Two-electron density-matrix bounds for SiCSi, (12e, 12o)

The model geometry is linear, with these bond lengths in Å: each Si–C 1.70. H is the Coulomb Hamiltonian of 12 electrons in the 12 natural orbitals of a ¹Ag CASSCF/def2-SVP solution, with 11 inner orbitals (4 ag, 1 b₂g, 1 b₃g, 3 b₁u, 1 b₂u, 1 b₃u) kept full. This finite model is defined by its integrals in double precision, and its lower bounds say nothing about the continuum.

Orbitals (D2h labels; main atomic weights):
1 (ag): σ(Si–C); Si 3s 63%, C 2s 34%
2 (b₁u): nonbonding σ; Si 3s 78%, Si 3p 19%
3 (ag): σ(Si–C); Si 3p 46%, Si 3s 27%
4 (b₁u): σ(Si–C); C 2p 61%, Si 3p 36%
5 (b₂u), 6 (b₃u): π(Si–C); C 2p 55%, Si 3p 44%
7 (b₂g), 8 (b₃g): nonbonding π; Si 3p 97%
9 (b₂u), 10 (b₃u): π*(Si–C); Si 3p 53%, C 2p 44%
11 (ag): σ*(Si–C); Si 3p 48%, C 2s 40%
12 (b₁u): σ*(Si–C); Si 3p 44%, C 2p 35%

The determinant Φ with occupations |222222000000⟩ lies at −615.3947 hartree. E is H's lowest singlet eigenvalue, in millihartree (mEh) from there, and −E will be called the correlation energy. How closely does each positivity condition bound E, and what does it forbid?

Energy bounds are rounded outwards (lower ones down, upper ones up). The gaps and percentages that follow come from the printed numbers, and are rounded down where marked ≥.

⟨H⟩ is linear in the one- and two-electron density matrices (the moments), so its minimum under conditions that every state obeys is a lower bound, here certified in interval arithmetic. The minimizing moments are called the optimum. With annihilators a, occupations n = a†a and their total N, ⟨B†B⟩ ≥ 0 for any linear combination B of monomials aa (D), a†a† (Q) or a†a (G). For aaa (T1) or a†aa (T2), the three-electron terms cancel in ⟨B†B + BB†⟩ ≥ 0. The moments are spin-invariant, and obey the sum rules ⟨X(N − 12)⟩ = ⟨XS_z⟩ = 0 for X = 1 or a†a. So the 12 electrons form 21 singlet and 45 triplet pairs, as do the 12 holes. The 858 distinct moments fill blocks of these sizes.
operators | Ag | B₁g | B₂g | B₃g | Au | B₁u | B₂u | B₃u
D, Q, spin 0 | 20 | 5 | 9 | 9 | 4 | 13 | 9 | 9
D, Q, spin 1 | 8 | 5 | 9 | 9 | 4 | 13 | 9 | 9
G, spin 0 | 28 | 10 | 18 | 18 | 8 | 26 | 18 | 18
G, spin 1 | 28 | 10 | 18 | 18 | 8 | 26 | 18 | 18
T1, spin 1/2 | 89 | 54 | 71 | 71 | 54 | 89 | 72 | 72
T1, spin 3/2 | 28 | 27 | 30 | 30 | 27 | 28 | 25 | 25
T2, spin 1/2 | 270 | 162 | 214 | 214 | 162 | 270 | 218 | 218
T2, spin 3/2 | 117 | 81 | 101 | 101 | 81 | 117 | 97 | 97

H couples Φ by V = 98 mEh to a function with occupations |222211110000⟩ that lies Δ = 524 above it, so those two alone reach about Δ/2 − √(V² + Δ²/4) = −18. Full CI (28,888 ¹Ag functions) gives a state Ψ with the leading weights |222222000000⟩ 0.865, |222211110000⟩ 0.022, |222220200000⟩ 0.010, |222202020000⟩ 0.010, |222211001100⟩ 0.0096, |222202002000⟩ 0.0065 and occupations 1.984, 1.979, 1.969, 1.968, 1.905, 1.905, 0.069, 0.069, 0.049, 0.049, 0.028, 0.025. Ψ proves E ≤ −153.94 and is numerically exact, so a lower bound's gap to that is its own slack. Among cheaper upper bounds, CISD (115 functions) gives −132, CISDT (785 functions) gives −141.4 and CISDTQ (3,684 functions) gives −152.28.

In the ladder, Pauli caps each spin orbital at one electron. An eigenvalue is the least value of a condition's mean square over B with coefficients of norm 1, and the last column has those below −10⁻⁵ of the next two conditions, at each optimum.
conditions | E ≥ | gap | gap over −E | seconds | eigenvalues
D | −8789 | 8635.06 | 5609% | 0.2 | Q −3.8, G −24
D+Pauli | −6506 | 6352.06 | 4126% | 0.3 | Q −1.0, G −9.8
DQ | −3509 | 3355.06 | 2179% | 0.2 | G −4.6, T1 −0.50
DG | −237.8 | 83.86 | 54% | 0.3 | Q −0.088, T1 −0.085
DQG | −215.1 | 61.16 | 40% | 0.4 | T1 −0.028, T2 −0.049
DQG+T1 | −182.8 | 28.86 | 19% | 1.2 | T2 −0.017
DQG+T2 | −156.53 | 2.59 | 1.7% | 10 | –
DQG+T1+T2 | −156.53 | 2.59 | 1.7% | 11 | –

D alone lets orbital 1 [σ(Si–C)] hold 4.76 electrons, and Pauli closes 26% of the D gap.

The D+Pauli optimum violates Q, for example on orbital 2 [nonbonding σ]. For B = a†₂↑a†₂↓, B†B = (1−n₂↑)(1−n₂↓) = 1 − n₂↑ − n₂↓ + n₂↑n₂↓ has the mean 0.005 in Ψ, but −0.943 in that optimum. In all, Q closes 47% of the D+Pauli gap. Imposing this inequality alone gives E ≥ −6412, or 3.1% of the gain from Q.

The DQ optimum violates G, for example on orbitals 6 [π(Si–C)] and 10 [π*(Si–C)]. For B = a†₆↑a₁₀↑, B†B = (1−n₆↑)n₁₀↑ = n₁₀↑ − n₆↑n₁₀↑ has the mean 0.019 in Ψ, but −0.609 in that optimum. In all, G closes 98% of the DQ gap. Imposing this inequality alone gains next to nothing. All of G on these 2 orbitals gives E ≥ −3505, or 0.1% of the gain from G.

The DG optimum violates Q, for example on orbitals 4 [σ(Si–C)] and 5 [π(Si–C)]. Take B₁ = a†₅↑a†₅↓ and B₂ = a†₄↑a†₄↓.
rounded mean of | Ψ | DG
B₁†B₁ = (1−n₅↑)(1−n₅↓) = 1 − n₅↑ − n₅↓ + n₅↑n₅↓ | 0.022 | 0.027
B₂†B₂ = (1−n₄↑)(1−n₄↓) = 1 − n₄↑ − n₄↓ + n₄↑n₄↓ | 0.004 | 0.000
B₁†B₂ = a₅↓a₅↑a†₄↑a†₄↓ = a†₄↑a†₄↓a₅↓a₅↑ | 0.003 | −0.016
In the last column B₂ has a mean square of about zero, which by Cauchy–Schwarz leaves no room for such a cross term. For B = B₁ + 2B₂, ⟨B†B⟩ = 0.027 + 4×0.000 − 4×0.016 = −0.037, against 0.050 in Ψ. In all, Q closes 27% of the DG gap. Imposing this 2×2 block alone gains next to nothing. All of Q on these 2 orbitals gains next to nothing.

The DQG optimum violates T1, for example on orbitals 2 [nonbonding σ], 5, 6 [π(Si–C)] and 7, 8 [nonbonding π]. Take B₁ = a₆↑a₅↑a₂↓ and B₂ = a₈↑a₇↑a₂↓ (braces are anticommutators).
rounded mean of | Ψ | DQG
{B₁†, B₁} = n₂↓n₅↑n₆↑ + (1−n₂↓)(1−n₅↑)(1−n₆↑) = 1 − n₂↓ − n₅↑ − n₆↑ + n₂↓n₅↑ + n₂↓n₆↑ + n₅↑n₆↑ | 0.905 | 0.903
{B₂†, B₂} = n₂↓n₇↑n₈↑ + (1−n₂↓)(1−n₇↑)(1−n₈↑) | 0.010 | −0.003
{B₁†, B₂} = [n₂↓ + (1−n₂↓)]a†₅↑a†₆↑a₈↑a₇↑ = a†₅↑a†₆↑a₈↑a₇↑ | −0.063 | −0.083
The last column's −0.003 for B₂ is already impossible, and the cross term makes it worse. For B = B₁ + 7B₂, ⟨B†B + BB†⟩ = 0.903 − 49×0.003 − 14×0.083 = −0.406, against 0.513 in Ψ. In all, T1 closes 53% of the DQG gap. Imposing this 2×2 block alone gains next to nothing. All of T1 on these 5 orbitals gives E ≥ −214.6, or 1.5% of the gain from T1.

The DQG optimum violates T2, for example on orbitals 5, 6 [π(Si–C)], 7, 8 [nonbonding π] and 9 [π*(Si–C)]. Take B₁ = a†₆↓a₉↑a₈↑ and B₂ = a†₇↓a₉↑a₅↑.
rounded mean of | Ψ | DQG
{B₁†, B₁} = (1−n₆↓)n₈↑n₉↑ + n₆↓(1−n₈↑)(1−n₉↑) = n₆↓ − n₆↓n₈↑ − n₆↓n₉↑ + n₈↑n₉↑ | 0.909 | 0.898
{B₂†, B₂} = n₅↑(1−n₇↓)n₉↑ + (1−n₅↑)n₇↓(1−n₉↑) | 0.013 | 0.002
{B₁†, B₂} = [n₉↑ + (1−n₉↑)]a†₇↓a†₈↑a₆↓a₅↑ = a†₇↓a†₈↑a₆↓a₅↑ | −0.078 | −0.107
In the last column the cross term's size exceeds the Cauchy–Schwarz limit √(0.898×0.002) = 0.042. For B = B₁ + 6B₂, ⟨B†B + BB†⟩ = 0.898 + 36×0.002 − 12×0.107 = −0.314, against 0.441 in Ψ. In all, T2 closes 96% of the DQG gap. Imposing this 2×2 block alone gains next to nothing. All of T2 on these 5 orbitals gives E ≥ −214.3, or 1.4% of the gain from T2.

The DQG+T1 optimum violates T2, for example on orbitals 4 [σ(Si–C)], 5, 6 [π(Si–C)], 9, 10 [π*(Si–C)] and 11, 12 [σ*(Si–C)]. Take B₁ = a†₉↓a₁₂↑a₅↑, B₂ = a†₁₀↓a₁₂↑a₆↑, B₃ = a†₁₁↓a₁₁↑a₄↑ and B₄ = a†₁₂↓a₁₂↑a₄↑, with {B₁†, B₃} = {B₂†, B₃} = 0.
rounded mean of | Ψ | DQG+T1
{B₁†, B₁} = n₅↑(1−n₉↓)n₁₂↑ + (1−n₅↑)n₉↓(1−n₁₂↑) = n₉↓ − n₅↑n₉↓ + n₅↑n₁₂↑ − n₉↓n₁₂↑ | 0.0176 | 0.0258
{B₂†, B₂} = n₆↑(1−n₁₀↓)n₁₂↑ + (1−n₆↑)n₁₀↓(1−n₁₂↑) | 0.0176 | 0.0258
{B₃†, B₃} = n₄↑n₁₁↑(1−n₁₁↓) + (1−n₄↑)(1−n₁₁↑)n₁₁↓ | 0.0094 | 0.0115
{B₄†, B₄} = n₄↑n₁₂↑(1−n₁₂↓) + (1−n₄↑)(1−n₁₂↑)n₁₂↓ | 0.0023 | 0.0015
{B₁†, B₂} = −[n₁₂↑ + (1−n₁₂↑)]a†₅↑a†₁₀↓a₉↓a₆↑ = −a†₅↑a†₁₀↓a₉↓a₆↑ | −0.0038 | −0.0063
{B₁†, B₄} = −[n₁₂↑ + (1−n₁₂↑)]a†₅↑a†₁₂↓a₉↓a₄↑ = −a†₅↑a†₁₂↓a₉↓a₄↑ | −0.0022 | −0.0051
{B₂†, B₄} = −[n₁₂↑ + (1−n₁₂↑)]a†₆↑a†₁₂↓a₁₀↓a₄↑ = −a†₆↑a†₁₂↓a₁₀↓a₄↑ | 0.0022 | 0.0051
{B₃†, B₄} = [n₄↑ + (1−n₄↑)]a†₁₁↑a†₁₂↓a₁₂↑a₁₁↓ = a†₁₁↑a†₁₂↓a₁₂↑a₁₁↓ | −0.0015 | −0.0029
For B = B₁ − B₂ + B₃ + 5B₄, the last column gives ⟨B†B + BB†⟩ = 0.0258 + 0.0258 + 0.0115 + 25×0.0015 + 2×0.0063 − 10×0.0051 − 10×0.0051 − 10×0.0029 = −0.0178, against 0.0507 in Ψ. In all, T2 closes 91% of the DQG+T1 gap. Imposing this 4×4 block alone gains next to nothing. All of T2 on these 7 orbitals gives E ≥ −182.5, or 1.1% of the gain from T2.

The optima's moments, here and above, are uncertified. In this selection, n with no arrow counts both spins, and S is an orbital's spin.
rounded mean of | Ψ | DQG+T1+T2 | DQG+T1 | DQG | DQ
n₁ | 1.984 | 1.982 | 1.976 | 1.962 | 1.000
n₂ | 1.979 | 1.976 | 1.958 | 1.934 | 1.000
n₃ | 1.969 | 1.966 | 1.947 | 1.934 | 1.000
n₄ | 1.968 | 1.966 | 1.944 | 1.949 | 1.000
n₅, n₆ | 1.905 | 1.899 | 1.882 | 1.880 | 1.000
n₇, n₈ | 0.069 | 0.075 | 0.114 | 0.120 | 1.000
n₉, n₁₀ | 0.049 | 0.052 | 0.060 | 0.072 | 1.000
n₁₁ | 0.028 | 0.030 | 0.035 | 0.042 | 1.000
n₁₂ | 0.025 | 0.026 | 0.030 | 0.035 | 1.000
a†₈↑a†₈↓a₅↓a₅↑ | −0.099 | −0.101 | −0.117 | −0.128 | 0.000
a†₉↑a†₉↓a₅↓a₅↑ | −0.082 | −0.083 | −0.093 | −0.105 | 0.000
a†₁₂↑a†₁₂↓a₄↓a₄↑ | −0.051 | −0.051 | −0.065 | −0.071 | 0.000
S₅·S₈ | −0.020 | −0.020 | −0.020 | −0.023 | 0.472
S₅·S₉ | −0.014 | −0.013 | −0.012 | −0.013 | 0.832

So −156.53 ≤ E ≤ −153.94. CISD provably holds at least 132/215.1 ≥ 61.3% of the correlation energy by DQG, and 132/156.53 ≥ 84.3% by DQG+T1+T2.